Raising a lower bound with T1 and T2 operators, a few at a time: 6 electrons in 6 orbitals of the singlet [Al][GeH3] with its Al–Ge bond stretched to 3.30 Å

The singlet AlGeH₃ (SMILES [Al][GeH3]), with its Al–Ge bond stretched from 2.51 to 3.30 Å. Bond lengths in Å: Ge–H3, Ge–H5 1.83. We keep 6 electrons in 6 localized RHF/def2-SVP orbitals, and freeze the other 42. Filled in the mean field: 1 = σ(Ge–H3), 2 = σ(Ge–H5), 3 = sp(Ge). Empty: 4 = p(Al), 5 = σ*(Ge–H3), 6 = σ*(Ge–H5).

Let a_p and b_p remove an up and a down electron from orbital p, and E_pq = a_p†a_q + b_p†b_q. Then H = Σ h_pq E_pq + ½ Σ (pq|rs) (E_pq E_rs − δ_qr E_ps) is defined by these rounded integrals, with h_pq = h_qp and (pq|rs) = (qp|rs) = (rs|pq). Any others are set to zero. That can drop small repulsion integrals. With that and the rounding, this H is only a model of the active space. Energies are in millihartree.
h11 = −1912, h22 = −1912, h33 = −1804, h44 = −1050, h55 = −1515, h66 = −1515, h12 = −93, h13 = −125, h14 = −26, h15 = −19, h16 = −44, h23 = −125, h24 = −26, h25 = −44, h26 = −19, h34 = 75, h35 = −110, h36 = −110, h45 = −13, h46 = −13, h56 = −4
(11|11) = 489, (11|22) = 254, (11|33) = 253, (11|44) = 188, (11|55) = 389, (11|66) = 258, (22|22) = 489, (22|33) = 253, (22|44) = 188, (22|55) = 258, (22|66) = 389, (33|33) = 418, (33|44) = 164, (33|55) = 321, (33|66) = 321, (44|44) = 306, (44|55) = 164, (44|66) = 164, (55|55) = 384, (55|66) = 293, (66|66) = 384
(12|12) = 6, (13|13) = 13, (15|15) = 95, (16|16) = 7, (23|23) = 13, (25|25) = 7, (26|26) = 95, (34|34) = 11, (35|35) = 48, (36|36) = 48, (56|56) = 15
(11|12) = 10, (11|13) = 23, (11|14) = 12, (11|15) = −91, (11|16) = 8, (11|23) = 5, (11|25) = 16, (11|26) = 17, (11|34) = −8, (11|35) = 52, (11|36) = 9, (11|45) = −10, (11|56) = 16, (22|12) = 10, (22|13) = 5, (22|15) = 17, (22|16) = 16, (22|23) = 23, (22|24) = 12, (22|25) = 8, (22|26) = −91, (22|34) = −8, (22|35) = 9, (22|36) = 52, (22|46) = −10, (22|56) = 16, (33|13) = 8, (33|14) = 5, (33|15) = 51, (33|23) = 8, (33|24) = 5, (33|26) = 51, (33|34) = −44, (44|12) = 5, (44|13) = 4, (44|14) = −5, (44|15) = −11, (44|16) = 4, (44|23) = 4, (44|24) = −5, (44|25) = 4, (44|26) = −11, (44|34) = 20, (44|35) = 13, (44|36) = 13, (44|56) = 5, (55|12) = 5, (55|13) = 16, (55|14) = 10, (55|15) = −27, (55|16) = 4, (55|23) = 9, (55|24) = 4, (55|25) = 9, (55|26) = 36, (55|34) = −24, (55|35) = 24, (55|36) = 7, (55|45) = −4, (55|56) = 6, (66|12) = 5, (66|13) = 9, (66|14) = 4, (66|15) = 36, (66|16) = 9, (66|23) = 16, (66|24) = 10, (66|25) = 4, (66|26) = −27, (66|34) = −24, (66|35) = 7, (66|36) = 24, (66|46) = −4, (66|56) = 6
(12|16) = 5, (12|25) = 5, (12|56) = 6, (13|15) = 8, (13|35) = 21, (14|15) = −4, (15|26) = 14, (15|34) = −11, (15|35) = −7, (15|45) = 5, (15|56) = −4, (16|25) = 5, (16|36) = 5, (16|56) = 9, (23|26) = 8, (23|36) = 21, (24|26) = −4, (25|35) = 5, (25|56) = 9, (26|34) = −11, (26|36) = −7, (26|46) = 5, (26|56) = −4, (34|35) = 4, (34|36) = 4, (35|36) = −5, (35|45) = −7, (35|56) = 6, (36|46) = −7, (36|56) = 6

E₀ is the lowest energy of this finite-basis H for N↑ = 3 up and N↓ = 3 down electrons. Write u_p = a_p†a_p and d_p = b_p†b_p for the occupations. ⟨H⟩ is linear in the moments, the expectation values of normal-ordered products, which make up the reduced density matrices (RDMs). As H is real, we can take the state to be real, so that a product and its adjoint have the same moment. We also average every state over exchanging up and down, so that ⟨d1⟩ = ⟨u1⟩ and so on. Minimizing ⟨H⟩ over all values of the moments that meet a chosen set of necessary conditions is a semidefinite program, and gives a lower bound (the variational 2-RDM method, or bootstrap).

The N-representability conditions that we impose are:
- Sum rules: ⟨(N↑ − 3)X⟩ = ⟨(N↓ − 3)X⟩ = 0, where X is 1, a_p†a_q or b_p†b_q.
- The square O†O has ⟨O†O⟩ ≥ 0 for every real combination O of the operators in a chosen basis, so that their moment matrix ⟨A†B⟩ is positive semidefinite. It has a block for each way of changing N↑ and N↓, up to exchanging them: a†a (with b†b and 1), a†b, aa, ba, a†a†, a†b†, a and a†. Complete blocks give the P (pair), Q (hole pair) and G (particle–hole) conditions.

For a cubic operator O, the three-body terms cancel in the anticommutator {O†, O} = O†O + OO†, which we take as its square. So ⟨{O†, O}⟩ ≥ 0 is one more condition on the same moments (Erdahl). Cubic operators in the basis get blocks of their own, with entries ⟨{A†, B}⟩. The blocks are a†aa (with b†ba) and b†aa, which if complete give the T2 condition, and aaa and baa, which give T1. As in the T2′ condition, block a†aa can also take linear operators L′ and L″, through ⟨(O + L′)†(O + L′) + (O + L″)(O + L″)†⟩ ≥ 0. We still write this as ⟨{O†, O}⟩, counting L′ and L″ among O's terms and marking them, as in a1′ and a1″.

This H is small enough to diagonalize, so we do that first. To make a trial state, we take the main kets of the exact lowest state, and optimize and round their amplitudes. This trial state, which we don't normalize, gives an upper bound. In its kets, pq creates the singlet pair a_p†b_q† + a_q†b_p†, and pp creates a_p†b_p†.
ψ = 1000|11 22 33⟩ − 109|11 33 66⟩ − 109|22 33 55⟩ − 50|11 22 55⟩ − 50|11 22 66⟩ − 23|11 23 66⟩ − 23|13 22 55⟩ + 18|11 26 34⟩ + 18|15 22 34⟩ − 15|11 22 44⟩ + 14|11 22 34⟩ + 14|11 26 33⟩ + 14|15 22 33⟩ + 13|11 22 56⟩ + 11|11 24 33⟩ + 11|12 33 56⟩ + 11|14 22 33⟩ + 11|33 55 66⟩ − 9|12 33 55⟩ − 9|12 33 66⟩ − 8|11 22 45⟩ − 8|11 22 46⟩ + 6|11 33 56⟩ + 6|11 55 66⟩ + 6|22 33 56⟩ + 6|22 55 66⟩ + 5|11 24 36⟩ − 5|11 33 55⟩ − 5|11 34 66⟩ + 5|14 22 35⟩ − 5|22 33 66⟩ − 5|22 34 55⟩ + 4|11 25 33⟩ − 4|15 26 33⟩ + 4|16 22 33⟩ − 3|11 22 35⟩ − 3|11 22 36⟩ + 3|11 23 55⟩ + 3|13 22 66⟩ − 2|11 23 44⟩ + 2|11 23 56⟩ − 2|11 25 34⟩ − 2|11 26 44⟩ − 2|11 26 55⟩ + 2|11 44 66⟩ − 2|13 22 44⟩ + 2|13 22 56⟩ + 2|13 55 66⟩ − 2|14 26 33⟩ − 2|15 22 44⟩ − 2|15 22 66⟩ − 2|15 24 33⟩ − 2|15 34 66⟩ − 2|16 22 34⟩ + 2|22 44 55⟩ + 2|23 55 66⟩ − 2|26 34 55⟩ − |12 35 66⟩ − |12 36 55⟩ + |15 33 66⟩ − |16 25 34⟩ + |26 33 55⟩
Its energy is U ≈ −6913.035, and its correlation energy, counted from its first ket, is 29. The orbitals hold 1.97, 1.97, 1.98, 0.00, 0.03 and 0.03 electrons, each rounded separately. By the gap we mean U minus the lower bound, and by a gain or loss a rise or fall of the lower bound. We also use E₀ to judge our progress and decide when to stop.

We start with every linear and quadratic operator in the basis. The bound is then −6917.31.

At each step we look for single operators or small groups that would rule out the current minimizer, and shortlist them, mainly by cheap estimates that use ψ. We try each candidate by solving again, and keep the one that raises the bound most per operator. Those that we show or work through are picked afterwards: the winner, and a sample that favours large gains and violations. Choices are made before rounding, and ties or very near ties are broken arbitrarily. Gains, losses and computed bounds follow from the rounded gaps, so a very small gain or loss shows as zero. Moments, matrix entries, weights and other diagnostics are each rounded from unrounded values, so they can disagree in the last digits, or show as zero when small. Numbers are computed in floating point unless they are called proved. Proved bounds are rounded outwards, and the windows between them come from the printed numbers, as do percentages. By the minimizer we mean the optimal moments, taken near their analytic centre if they aren't unique.

The dual solution is a certificate: it writes ⟨H⟩ as the bound plus nonnegative terms, such as weighted squares. A term's slack is its value in ψ, so the slacks add up to the gap and show where the bound, or ψ, falls short. In a tight certificate, an operator's square can therefore have a large weight only if the operator nearly annihilates ψ. A certificate's split into squares isn't unique, so squares that we quote in different places can come from different splits.

Step 1. The gap is 4.27. We try 28 candidates, and show 5.
Slack in each block or other part of the certificate, leaving out any that rounds to zero: a†a 2.50, a†b 0.65, aa 0.02, ba 0.54, a†a† 0.04, a†b† 0.52.
The off-diagonal moments that lower the minimizer's energy most, relative to ψ, are ⟨d3a3†a4⟩ = 0.027 (0.015 in ψ; coefficient −176 in ⟨H⟩, counting every term with this moment), ⟨a1†b1†b5a5⟩ = −0.115 (−0.107 in ψ; coefficient 190 in ⟨H⟩) and ⟨a2†b2†b6a6⟩ = −0.115 (−0.107 in ψ; coefficient 190 in ⟨H⟩).
Gains from some candidates: a3a2a1, a4a2a1 and a5a3a2 → 0.04; b1a5a1 and b3a5a3 → 0.08; b1a5a1, b3a5a3 and b3a6a5 → 0.14; b2a6a2, b3a6a3 and b3a6a5 → 0.14; b3a6a5 → 0.01.
A larger group can help where its members can't. So when progress is slow, we may also add many of a block's operators at once, and repeatedly drop those that the certificate needs least. Of the groups along the way that are small enough for one step (never over 14) and keep over 15% of the gain that the pruning starts with, we take the one that gains most per operator. Blocks that are hardly violated or lack fewer than four operators are left out. A dash means that the operators added gain too little to be worth pruning, or that pruning left no such group. In blocks a†aa, b†aa and baa the pruning starts from only 64 of the missing operators.
block | lowest eigenvalue if complete | missing operators | gain from all | group left by pruning | its gain | per operator
a†aa | −0.015 | 318 | 4.16 | u1a5, u2a6, u5a1, d1a1, d1a3, d1a5, b1†b5a5, d2a6, d3a1, d3a3, b5†b3a3, b6†b3a3, a5″, a6″ | 0.49 | 0.035
b†aa | −0.0060 | 90 | 3.12 | b1†a4a1, b1†a5a4, b2†a4a2, b2†a4a3, b2†a6a4, b3†a4a2, b3†a4a3, b5†a4a1, b5†a6a1, b5†a5a2, b5†a5a4, b6†a4a2, b6†a6a2, b6†a6a4 | 0.55 | 0.039
aaa | −0.0023 | 20 | 0.26 | a4a2a1, a5a2a1, a6a2a1, a5a3a1, a5a4a1, a6a5a1, a5a3a2, a6a3a2, a5a4a2, a6a4a2, a6a5a2, a5a4a3, a6a4a3, a6a5a3 | 0.19 | 0.014
baa | −0.0062 | 90 | 3.45 | b1a3a1, b3a3a1, b1a5a1, b3a5a1, b5a5a1, b2a3a2, b3a3a2, b2a6a2, b3a6a2, b6a6a2, b3a5a3, b5a5a3, b3a6a3, b6a6a3 | 1.11 | 0.079
We keep b1a3a1, b3a3a1, b1a5a1, b3a5a1, b5a5a1, b2a3a2, b3a3a2, b2a6a2, b3a6a2, b6a6a2, b3a5a3, b5a5a3, b3a6a3 and b6a6a3.

If a square averages to −v at the minimizer, forcing it up to zero should raise the bound by about kv²/2, where k is its stiffness. A new operator often gains more than that, since it allows other squares too. One extra solve gives the stiffness of every square: 1/k = gᵀ(∇²Φ)⁻¹g, where g is the gradient of that average with respect to the independent moments, and Φ = −μ Σ log det is the interior-point solver's barrier, summed over the blocks and scalar inequalities, at the central path's point with μ = gap/200.

Step 2. The gap is 3.16. We try 48 candidates, and show 8.
Terms with most slack, taking at most one from each block: the square of a1†a5 + a2†a6 + b1†b5 − 1.72 + … with weight 74 has 0.5; the square of b5a5a3 − b6a6a3 + 0.81 b5a5a1 − 0.81 b6a6a2 + … with weight 45 has 0.27.
Off the diagonal, the energy is lowered most by ⟨d3a3†a4⟩ = 0.029 (0.015 in ψ; coefficient −176 in ⟨H⟩), ⟨a1†b1†b5a5⟩ = −0.114 (−0.107 in ψ; coefficient 190 in ⟨H⟩) and ⟨a2†b2†b6a6⟩ = −0.114 (−0.107 in ψ; coefficient 190 in ⟨H⟩).
The minimizer has ⟨u2d2⟩ = 0.980 (0.984 in ψ) and ⟨u6⟩ = 0.0195 (0.0168 in ψ). For A = b2a6a2, B = b3a6a3, C = b3a6a2 and D = b2a6a1,
⟨{A†, A}⟩ = 1 − 2⟨u2⟩ − ⟨u6⟩ + ⟨u2u6⟩ + ⟨u2d2⟩ + ⟨u2d6⟩ = 0.002732
⟨{A†, B}⟩ = ⟨a2†b2†b3a3⟩ = 0.006070, ⟨{B†, B}⟩ = 1 − 2⟨u3⟩ − ⟨u6⟩ + ⟨u3u6⟩ + ⟨u3d3⟩ + ⟨u3d6⟩ = 0.01529
⟨{A†, C}⟩ = −⟨a2†a3⟩ + ⟨d2a2†a3⟩ + ⟨d6a2†a3⟩ = 0.001051, ⟨{B†, C}⟩ = −⟨a2†a3⟩ + ⟨u6a2†a3⟩ + ⟨d3a2†a3⟩ = 0.00272, ⟨{C†, C}⟩ = 1 − ⟨u2⟩ − ⟨u3⟩ − ⟨u6⟩ + ⟨u2u6⟩ + ⟨u2d3⟩ + ⟨u3d6⟩ = 0.00114
⟨{A†, D}⟩ = −⟨a1†a2⟩ + ⟨u6a1†a2⟩ + ⟨d2a1†a2⟩ = 0.00049, ⟨{B†, D}⟩ = ⟨a1†b2†b3a3⟩ = −0.00178, ⟨{C†, D}⟩ = ⟨a1†b2†b3a2⟩ = 0.00051, ⟨{D†, D}⟩ = 1 − ⟨u1⟩ − ⟨u2⟩ − ⟨u6⟩ + ⟨u1u6⟩ + ⟨u1d2⟩ + ⟨u2d6⟩ = 0.00477
So O = A − 0.5B + 0.4C − 0.3D has ⟨{O†, O}⟩ = −0.00010, against 0.0010 in ψ.
Adding b2a6a1 would give the enlarged matrix the lowest eigenvalue −0.00037, whose eigenvector's square has stiffness 180000, which suggests a gain of 0.01. It gains 0.04.
Other candidates:
add | lowest eigenvector of the enlarged matrix | eigenvalue −v | eigenvector's square in ψ | k | kv²/2 | gain
a4a3a1, a5a4a1, a4a3a2 | 0.6 a4a3a2 − 0.6 a4a3a1 + 0.5 a5a4a1 | −0.00092 | 0.00033 | 42000 | 0.02 | 0.03
b6a3a2 | 0.7 b6a3a2 + 0.4 b3a6a2 + 0.3 b6a6a2 + 0.3 b3a5a1 + … | −0.00062 | 0.00059 | 64000 | 0.01 | 0.03
b3a4a2, b4a4a2 | 0.5 b3a4a2 − 0.4 b3a5a1 + 0.3 b2a6a2 − 0.3 b3a6a3 + … | −0.00059 | 0.0016 | 58000 | 0.01 | 0.04
b1a5a3 | 0.5 b1a5a3 + 0.4 b5a5a3 + 0.4 b5a5a1 − 0.4 b6a6a3 + … | −0.00065 | 0.00092 | 130000 | 0.03 | 0.06
b2a5a2 | 0.7 b2a6a2 − 0.4 b6a6a2 + 0.3 b1a5a1 + 0.1 b2a5a2 + … | −0.00030 | 0.00050 | 450000 | 0.02 | 0.06
b3a5a2 | 0.4 b1a5a1 + 0.4 b5a5a3 − 0.4 b6a6a3 − 0.2 b3a5a2 + … | −0.00035 | 0.0010 | 340000 | 0.02 | 0.05
b3a6a5 | 0.7 b3a6a5 + 0.4 b5a5a3 − 0.4 b6a6a3 − 0.3 b1a5a1 + … | −0.0010 | 0.0011 | 26000 | 0.01 | 0.03
We keep b1a5a3, which takes three electrons from σ(Ge–H3), sp(Ge) and σ*(Ge–H3). Since b1a5a3 takes an electron from the nearly empty σ*(Ge–H3), and its adjoint puts an electron into the nearly full sp(Ge), both nearly annihilate ψ, and its square averages to only 0.0018 there. The new certificate has b1a5a3 in the square of b5a5a1 + 0.77 b5a5a3 − 0.74 b3a6a2 + 0.55 b1a5a3 + …, with weight 54.

Step 3. The gap is 3.10. We try 48 candidates, and show 10.
Slack by part: a†a 1.50, a†b 0.46, aa 0.04, ba 0.28, a†a† 0.05, a†b† 0.32, baa 0.45.
(a) The minimizer has ⟨u4⟩ = 0.008 (0.002 in ψ) and ⟨u2u3⟩ = 0.973 (0.978 in ψ). For A = a4a3a2 and B = a5a4a1,
⟨{A†, A}⟩ = 1 − ⟨u2⟩ − ⟨u3⟩ − ⟨u4⟩ + ⟨u2u3⟩ + ⟨u2u4⟩ + ⟨u3u4⟩ = 0.0001
⟨{A†, B}⟩ = −⟨a1†a5†a3a2⟩ = −0.00079, ⟨{B†, B}⟩ = 1 − ⟨u1⟩ − ⟨u4⟩ − ⟨u5⟩ + ⟨u1u4⟩ + ⟨u1u5⟩ + ⟨u4u5⟩ = 0.0004
So O = A + 0.8B has ⟨{O†, O}⟩ = −0.00091, against 0.00041 in ψ.
Adding a5a4a1 and a4a3a2 would give eigenvalue −0.00057 and stiffness 25000, so we expect less than 0.01. They gain 0.01.
(b) The minimizer has ⟨u1d1⟩ = 0.980 (0.984 in ψ) and ⟨u5⟩ = 0.0194 (0.0168 in ψ). For A = b1a5a1, B = b3a5a3, C = b1a6a1 and D = b3a6a3,
⟨{A†, A}⟩ = 1 − 2⟨u1⟩ − ⟨u5⟩ + ⟨u1u5⟩ + ⟨u1d1⟩ + ⟨u1d5⟩ = 0.002805
⟨{A†, B}⟩ = ⟨a1†b1†b3a3⟩ = 0.00616, ⟨{B†, B}⟩ = 1 − 2⟨u3⟩ − ⟨u5⟩ + ⟨u3u5⟩ + ⟨u3d3⟩ + ⟨u3d5⟩ = 0.01531
⟨{A†, C}⟩ = −⟨a5†a6⟩ + ⟨u1a5†a6⟩ + ⟨d1a5†a6⟩ = −0.00328, ⟨{B†, C}⟩ = 0, ⟨{C†, C}⟩ = 1 − 2⟨u1⟩ − ⟨u6⟩ + ⟨u1u6⟩ + ⟨u1d1⟩ + ⟨u1d6⟩ = 0.0270
⟨{A†, D}⟩ = 0, ⟨{B†, D}⟩ = −⟨a5†a6⟩ + ⟨u3a5†a6⟩ + ⟨d3a5†a6⟩ = −0.0004, ⟨{C†, D}⟩ = ⟨a1†b1†b3a3⟩ = 0.0062, ⟨{D†, D}⟩ = 1 − 2⟨u3⟩ − ⟨u6⟩ + ⟨u3u6⟩ + ⟨u3d3⟩ + ⟨u3d6⟩ = 0.0153
So O = A − 0.4B + 0.14C − 0.1D has ⟨{O†, O}⟩ = −0.00012, against 0.00089 in ψ.
Adding b1a6a1 would give eigenvalue −0.00036 and stiffness 390000, so we expect 0.03. It gains 0.07.
Gains from other candidates: b4†a6a3, b4†a6a5 and b6†a5a3 → 0.01; a6a5a1, a6a3a2 and a6a5a2 → 0.04; b5a3a1 → 0.03; b3a5a2 → 0.05; b6a5a2 → 0.05; b1a4a3, b4a5a3 and b2a6a3 → 0.10; b2a6a3 → 0.07; b3a6a5 → 0.03.
We keep b1a6a1, which takes three electrons from σ(Ge–H3) and σ*(Ge–H5).

Step 4. The gap is 3.03. We try 48 candidates, and show 10.
The minimizer has ⟨u2u3⟩ = 0.973 (0.978 in ψ) and ⟨u6⟩ = 0.0194 (0.0168 in ψ). For A = b6a3a2, B = b6a6a2, C = b6a6a3 and D = b3a3a2,
⟨{A†, A}⟩ = 1 − ⟨u2⟩ − ⟨u3⟩ − ⟨u6⟩ + ⟨u2u3⟩ + ⟨u2d6⟩ + ⟨u3d6⟩ = 0.00032
⟨{A†, B}⟩ = −⟨a3†a6⟩ + ⟨u2a3†a6⟩ + ⟨d6a3†a6⟩ = 0.00001, ⟨{B†, B}⟩ = 1 − ⟨u2⟩ − 2⟨u6⟩ + ⟨u2u6⟩ + ⟨u2d6⟩ + ⟨u6d6⟩ = 0.0040
⟨{A†, C}⟩ = ⟨a2†a6⟩ − ⟨u3a2†a6⟩ − ⟨d6a2†a6⟩ = 0.00265, ⟨{B†, C}⟩ = −⟨a2†a3⟩ + ⟨u6a2†a3⟩ + ⟨d6a2†a3⟩ = 0.0035, ⟨{C†, C}⟩ = 1 − ⟨u3⟩ − 2⟨u6⟩ + ⟨u3u6⟩ + ⟨u3d6⟩ + ⟨u6d6⟩ = 0.0176
⟨{A†, D}⟩ = −⟨a3†a6⟩ + ⟨d2a3†a6⟩ + ⟨d3a3†a6⟩ = −0.0031, ⟨{B†, D}⟩ = ⟨a3†b3†b6a6⟩ = −0.0558, ⟨{C†, D}⟩ = −⟨a2†b3†b6a6⟩ = −0.019, ⟨{D†, D}⟩ = 1 − ⟨u2⟩ − 2⟨u3⟩ + ⟨u2u3⟩ + ⟨u2d3⟩ + ⟨u3d3⟩ = 0.97
So O = A + 0.6B − 0.2C + 0.04D has ⟨{O†, O}⟩ = −0.00049, against 0.0011 in ψ.
Adding b6a3a2 would give eigenvalue −0.00070 and stiffness 61000, so we expect 0.01. It gains 0.04.
Other candidates:
add | eigenvector | −v | in ψ | k | kv²/2 | gain
b4†a5a3, b4†a6a5 | b4†a6a5 + 0.2 b4†a5a3 | −0.00075 | 0.0015 | 18000 | 0.01 | 0.01
a4a3a1, a5a4a1, a4a3a2 | 0.7 a4a3a2 + 0.5 a5a4a1 − 0.5 a4a3a1 | −0.0011 | 0.00033 | 40000 | 0.02 | 0.04
a6a5a1, a6a5a2 | 0.8 a6a5a1 + 0.6 a6a5a2 | −0.00049 | 0.00032 | 45000 | 0.01 | 0.01
b6a5a1 | 0.7 b6a5a1 − 0.4 b5a5a3 + 0.3 b6a6a2 + 0.3 b1a5a1 + … | −0.00095 | 0.00046 | 43000 | 0.02 | 0.05
b3a5a2 | 0.4 b3a5a1 + 0.4 b1a5a1 + 0.4 b5a5a3 − 0.2 b3a5a2 + … | −0.00033 | 0.00091 | 310000 | 0.02 | 0.04
b6a5a2 | 0.7 b6a5a2 + 0.5 b5a5a3 − 0.4 b6a6a3 + 0.2 b1a5a1 + … | −0.00094 | 0.00089 | 52000 | 0.02 | 0.05
b2a6a3 | 0.5 b2a6a3 + 0.4 b6a6a3 + 0.4 b6a6a2 − 0.4 b5a5a3 + … | −0.00075 | 0.00094 | 110000 | 0.03 | 0.07
b3a5a4 | 0.6 b1a5a1 + 0.4 b3a5a1 − 0.4 b3a5a3 + 0.4 b3a5a4 + … | −0.00072 | 0.0012 | 58000 | 0.02 | 0.04
b4a5a4 | 0.7 b1a5a1 − 0.4 b3a5a3 + 0.4 b3a5a1 − 0.019 b4a5a4 + … | −0.00030 | 0.00087 | 280000 | 0.01 | 0.04
We keep b2a6a3, which takes three electrons from σ(Ge–H5), sp(Ge) and σ*(Ge–H5). Since b2a6a3 takes an electron from the nearly empty σ*(Ge–H5), and its adjoint puts an electron into the nearly full sp(Ge), both nearly annihilate ψ, and its square averages to only 0.0018 there. The new certificate has b2a6a3 in the square of b6a6a2 − b1a5a1 + 0.76 b6a6a3 + 0.64 b2a6a3 + …, with weight 43.

Step 5. The gap is 2.963. We try 49 candidates, and show 4.
Gains from some candidates: a4a3a1, a4a3a2 and a6a4a2 → 0.041; b5a4a2 and b5a6a3 → 0.032; b2a5a2 → 0.041; b3a5a4 and b3a6a4 → 0.080.
We again add many operators at once and prune them. In blocks a†aa, b†aa and baa the pruning starts from only 64 of the missing operators.
block | lowest eigenvalue if complete | missing operators | gain from all | group left by pruning | its gain | per operator
a†aa | −0.012 | 318 | 2.855 | u1a2, u2a1, u3a1, u3a2, u6a2, b1†b3a3, b1†b5a5, b2†b3a3, b2†b6a6, d5a1, d6a2, a1′, a2′, a3″ | 0.115 | 0.0082
b†aa | −0.0045 | 90 | 2.084 | – | – | –
aaa | −0.0019 | 20 | 0.232 | a4a3a1, a5a4a1, a4a3a2, a6a4a2 | 0.072 | 0.018
baa | −0.0044 | 73 | 2.140 | b6a6a1, b6a3a2, b2a4a2, b5a6a2, b6a6a4 | 0.321 | 0.064
We keep b6a6a1, b6a3a2, b2a4a2, b5a6a2 and b6a6a4.

Step 6. The gap is 2.642. We try 48 candidates, and show 7.
The minimizer has ⟨u1u3⟩ = 0.974 (0.978 in ψ) and ⟨u5⟩ = 0.0189 (0.0168 in ψ). For A = b5a3a1, B = b5a6a2, C = b5a5a3 and D = b6a6a1,
⟨{A†, A}⟩ = 1 − ⟨u1⟩ − ⟨u3⟩ − ⟨u5⟩ + ⟨u1u3⟩ + ⟨u1d5⟩ + ⟨u3d5⟩ = 0.00072
⟨{A†, B}⟩ = ⟨a1†a3†a6a2⟩ = 0.00073, ⟨{B†, B}⟩ = 1 − ⟨u2⟩ − ⟨u5⟩ − ⟨u6⟩ + ⟨u2u6⟩ + ⟨u2d5⟩ + ⟨u5d6⟩ = 0.00131
⟨{A†, C}⟩ = ⟨a1†a5⟩ − ⟨u3a1†a5⟩ − ⟨d5a1†a5⟩ = 0.00263, ⟨{B†, C}⟩ = ⟨a2†a6†a5a3⟩ = −0.00012, ⟨{C†, C}⟩ = 1 − ⟨u3⟩ − 2⟨u5⟩ + ⟨u3u5⟩ + ⟨u3d5⟩ + ⟨u5d5⟩ = 0.0170
⟨{A†, D}⟩ = ⟨a3†b5†b6a6⟩ = −0.0006, ⟨{B†, D}⟩ = ⟨a1†b6†b5a2⟩ = −0.0047, ⟨{C†, D}⟩ = 0, ⟨{D†, D}⟩ = 1 − ⟨u1⟩ − 2⟨u6⟩ + ⟨u1u6⟩ + ⟨u1d6⟩ + ⟨u6d6⟩ = 0.029
So O = A − 0.8B − 0.2C − 0.1D has ⟨{O†, O}⟩ = −0.00036, against 0.0011 in ψ.
Adding b5a3a1 would give eigenvalue −0.00085 and stiffness 48000, so we expect 0.017. It gains 0.034.
Other candidates:
add | eigenvector | −v | in ψ | k | kv²/2 | gain
b1†a4a3, b3†a3a1, b3†a4a1 | 0.7 b3†a3a1 + 0.6 b1†a4a3 + 0.5 b3†a4a1 | −0.00033 | 0.0020 | 28000 | 0.002 | 0.002
a4a3a1, a5a4a1, a4a3a2 | 0.7 a4a3a2 − 0.6 a4a3a1 + 0.5 a5a4a1 | −0.00087 | 0.00033 | 41000 | 0.016 | 0.022
b2a2a1 | 0.6 b6a6a2 − 0.5 b5a5a3 + 0.4 b6a6a3 + 0.03 b2a2a1 + … | −0.00038 | 0.00080 | 410000 | 0.030 | 0.064
b2a5a1 | 0.4 b1a5a1 − 0.4 b2a5a1 + 0.3 b5a5a3 − 0.3 b3a5a1 + … | −0.00039 | 0.00072 | 140000 | 0.011 | 0.025
b2a5a2 | 0.7 b2a6a2 − 0.3 b6a6a2 + 0.3 b1a5a1 + 0.1 b2a5a2 + … | −0.00029 | 0.00042 | 530000 | 0.022 | 0.053
b6a5a2 | 0.7 b6a5a2 + 0.5 b5a6a2 + 0.3 b6a6a1 + 0.2 b1a5a1 + … | −0.00085 | 0.00072 | 61000 | 0.022 | 0.046
We keep b2a2a1, which takes three electrons from σ(Ge–H3) and σ(Ge–H5).

Step 7. The gap is 2.578. We try 48 candidates, and show 11.
(a) The minimizer has ⟨u1u3⟩ = 0.974 (0.978 in ψ) and ⟨u5⟩ = 0.0189 (0.0168 in ψ). For A = b5a3a1, B = b5a6a2 and C = b5a5a3,
⟨{A†, A}⟩ = 1 − ⟨u1⟩ − ⟨u3⟩ − ⟨u5⟩ + ⟨u1u3⟩ + ⟨u1d5⟩ + ⟨u3d5⟩ = 0.00075
⟨{A†, B}⟩ = ⟨a1†a3†a6a2⟩ = 0.00082, ⟨{B†, B}⟩ = 1 − ⟨u2⟩ − ⟨u5⟩ − ⟨u6⟩ + ⟨u2u6⟩ + ⟨u2d5⟩ + ⟨u5d6⟩ = 0.00132
⟨{A†, C}⟩ = ⟨a1†a5⟩ − ⟨u3a1†a5⟩ − ⟨d5a1†a5⟩ = 0.00261, ⟨{B†, C}⟩ = ⟨a2†a6†a5a3⟩ = −0.00009, ⟨{C†, C}⟩ = 1 − ⟨u3⟩ − 2⟨u5⟩ + ⟨u3u5⟩ + ⟨u3d5⟩ + ⟨u5d5⟩ = 0.0169
So O = A − 0.6B − 0.2C has ⟨{O†, O}⟩ = −0.00015, against 0.0011 in ψ.
Adding b5a3a1 would give eigenvalue −0.00088 and stiffness 44000, so we expect 0.017. It gains 0.032.
(b) The minimizer has ⟨d3a3†a4⟩ = 0.027 (0.015 in ψ; coefficient −176 in ⟨H⟩) and ⟨u6⟩ = 0.0196 (0.0168 in ψ). For A = b2a6a2, B = b3a6a2, C = b3a6a3 and D = b3a6a4,
⟨{A†, A}⟩ = 1 − 2⟨u2⟩ − ⟨u6⟩ + ⟨u2u6⟩ + ⟨u2d2⟩ + ⟨u2d6⟩ = 0.00304
⟨{A†, B}⟩ = −⟨a2†a3⟩ + ⟨d2a2†a3⟩ + ⟨d6a2†a3⟩ = 0.00126, ⟨{B†, B}⟩ = 1 − ⟨u2⟩ − ⟨u3⟩ − ⟨u6⟩ + ⟨u2u6⟩ + ⟨u2d3⟩ + ⟨u3d6⟩ = 0.00154
⟨{A†, C}⟩ = ⟨a2†b2†b3a3⟩ = 0.00592, ⟨{B†, C}⟩ = −⟨a2†a3⟩ + ⟨u6a2†a3⟩ + ⟨d3a2†a3⟩ = 0.00293, ⟨{C†, C}⟩ = 1 − 2⟨u3⟩ − ⟨u6⟩ + ⟨u3u6⟩ + ⟨u3d3⟩ + ⟨u3d6⟩ = 0.01584
⟨{A†, D}⟩ = ⟨a2†b2†b4a3⟩ = −0.00027, ⟨{B†, D}⟩ = −⟨a2†a4⟩ + ⟨u6a2†a4⟩ + ⟨d3a2†a4⟩ = −0.00076, ⟨{C†, D}⟩ = −⟨a3†a4⟩ + ⟨d3a3†a4⟩ + ⟨u6a3†a4⟩ = 0.00391, ⟨{D†, D}⟩ = 1 − ⟨u3⟩ − ⟨u4⟩ − ⟨u6⟩ + ⟨u3d4⟩ + ⟨u3d6⟩ + ⟨u4u6⟩ = 0.00534
So O = A + 0.7B − 0.64C + 0.6D has ⟨{O†, O}⟩ = −0.00020, against 0.0029 in ψ.
Adding b3a6a4 would give eigenvalue −0.00078 and stiffness 53000, so we expect 0.016. It gains 0.055.
Gains from other candidates: b5†a4a1, b5†a5a4 and b6†a6a4 → 0.005; a5a3a1, a5a4a3 and a6a4a3 → 0.006; b5a6a1 → 0.050; b5a4a2 → 0.028; b3a5a2 → 0.046; b6a5a2 → 0.051; b1a5a4 → 0.041; b3a5a4, b1a6a4 and b3a6a4 → 0.094; b5a6a5 → 0.024.
We keep b3a6a4, which takes three electrons from sp(Ge), p(Al) and σ*(Ge–H5).

Step 8. The gap is 2.523. We try 48 candidates, and show 4.
Gains from some candidates: b4†a6a2, b5†a6a1 and b6†a6a2 → 0.006; b2a5a2 → 0.050; b3a5a2 → 0.042; b4a5a3 and b6a5a3 → 0.033.
We again add many operators at once and prune them. In blocks a†aa, b†aa and baa the pruning starts from only 64 of the missing operators.
block | lowest eigenvalue if complete | missing operators | gain from all | group left by pruning | its gain | per operator
a†aa | −0.0093 | 318 | 2.415 | – | – | –
b†aa | −0.0039 | 90 | 1.684 | – | – | –
aaa | −0.0016 | 20 | 0.196 | a5a3a1, a5a4a1, a6a5a1, a6a3a2, a6a4a2, a6a5a2, a5a4a3, a6a4a3, a6a5a3 | 0.085 | 0.0094
baa | −0.0040 | 66 | 1.700 | b5a3a1, b1a4a1, b6a5a1, b5a6a1, b2a5a2, b5a5a2, b5a5a4, b5a6a5, b6a6a5 | 0.511 | 0.057
We keep b5a3a1, b1a4a1, b6a5a1, b5a6a1, b2a5a2, b5a5a2, b5a5a4, b5a6a5 and b6a6a5.

At steps 2 and 6 we also tried adding many operators at once and pruning them, but got no better small group. With 33 operators added, the bound is −6915.047 and the gap is 2.012. We stop here to keep the program small.

To judge what completing one block would gain, we can add up kv²/2 over the negative eigenvectors that it would have at the last minimizer:
block | lowest eigenvalue | Σ kv²/2 | gain
a†aa | −0.0070 | 7.5 | 1.904
b†aa | −0.0030 | 1.1 | 1.260
aaa | −0.0012 | 0.11 | 0.126
baa | −0.0028 | 1.1 | 1.189
Completing every cubic block would leave a gap of 0.108.

A cheaper search takes the candidate with the highest score per operator at each step, without trying the others. Let −v be the lowest eigenvalue that the candidate's block would have at the minimizer, and s the average in ψ of that eigenvector's square. From the same start, each score picks up to 14 operators, and stops sooner if it finds no candidate that fits. These are its picks, and the gap after each:
By the violation v: b1a5a1 and b3a5a3 → 4.19; b3a6a5 → 4.13; b6a6a5 → 3.98; b2a6a2 and b3a6a3 → 3.86; b5a6a5 → 3.73; b1a6a5 → 3.70; b2a6a5 → 3.67; b5a3a1 → 3.63; b6a3a2 → 3.59; b3a5a1 → 3.57; b3a6a2 → 3.54; b6a5a1 → 3.52.
By the relative violation v/(v + s): b1a5a1 and b3a5a3 → 4.19; b3a6a5 → 4.13; b3a5a1 → 4.11; b6a6a5 → 3.98; b5a3a1 → 3.93; b6a5a1 → 3.90; b5a4a1 → 3.89; b3a4a1 → 3.84; b5a5a2 → 3.82; b1a4a1 → 3.80; b5a5a4 → 3.78; b1a5a4 → 3.73; b1a5a3 → 3.68.
By their product v²/(v + s): b1a5a1 and b3a5a3 → 4.19; b3a6a5 → 4.13; b2a6a2 and b3a6a3 → 3.98; b5a6a5 → 3.86; b6a6a5 → 3.73; b1a6a5 → 3.70; b5a3a1 → 3.66; b6a3a2 → 3.62; b2a6a3 → 3.59; b2a6a5 → 3.56; b3a5a1 → 3.54; b6a5a1 → 3.52.
By the estimate kv²/2, capped at gap × v/(v + s): b1a5a1, b3a5a3 and b3a6a5 → 4.13; b6a6a5 → 3.98; b2a6a2 and b3a6a3 → 3.86; b5a6a5 → 3.73; b1a6a1 → 3.66; b2a5a2 → 3.59; b4a6a5 → 3.53; b4a5a4 → 3.48; b4a6a4 → 3.43; b5a3a1 and b6a5a1 → 3.36.
The search above, which also added many operators at once and pruned them, left 3.16 after 14 operators.

The sum-of-squares certificate for the conditions that we chose, rounded to rational numbers and verified in exact arithmetic, proves E₀ ≥ −6915.048. These are some of its main squares:
weight | operator | slack
204 | b2a6a2 − 0.53 b6a6a2 − 0.41 b3a6a3 + 0.31 b1a4a1 + … | 0.09
193 | b1a5a1 − 0.56 b5a5a1 − 0.4 b3a5a3 + 0.36 b2a4a2 + … | 0.10
88 | b6a6a2 − 0.71 b5a5a3 + 0.7 b6a6a3 + 0.59 b3a6a2 + … | 0.12
80 | b5a6a2 + 0.44 b5a5a1 − 0.32 b3a6a2 + 0.31 b6a5a1 + … | 0.05
48 | b6a5a1 + 0.75 b5a6a1 + 0.33 b5a5a2 − 0.27 b3a5a1 + … | 0.05
34 | b5a5a1 + 0.94 b3a5a1 + 0.86 b5a3a1 − 0.72 b6a6a3 + … | 0.06

With the trial state, we have proved −6915.048 ≤ E₀ ≤ −6913.034, a window of 2.014, or 6.9% of ψ's correlation energy. Our earlier diagonalization gave E₀ ≈ −6913.117, so the lower bound is off by 1.931 and the upper by 0.083.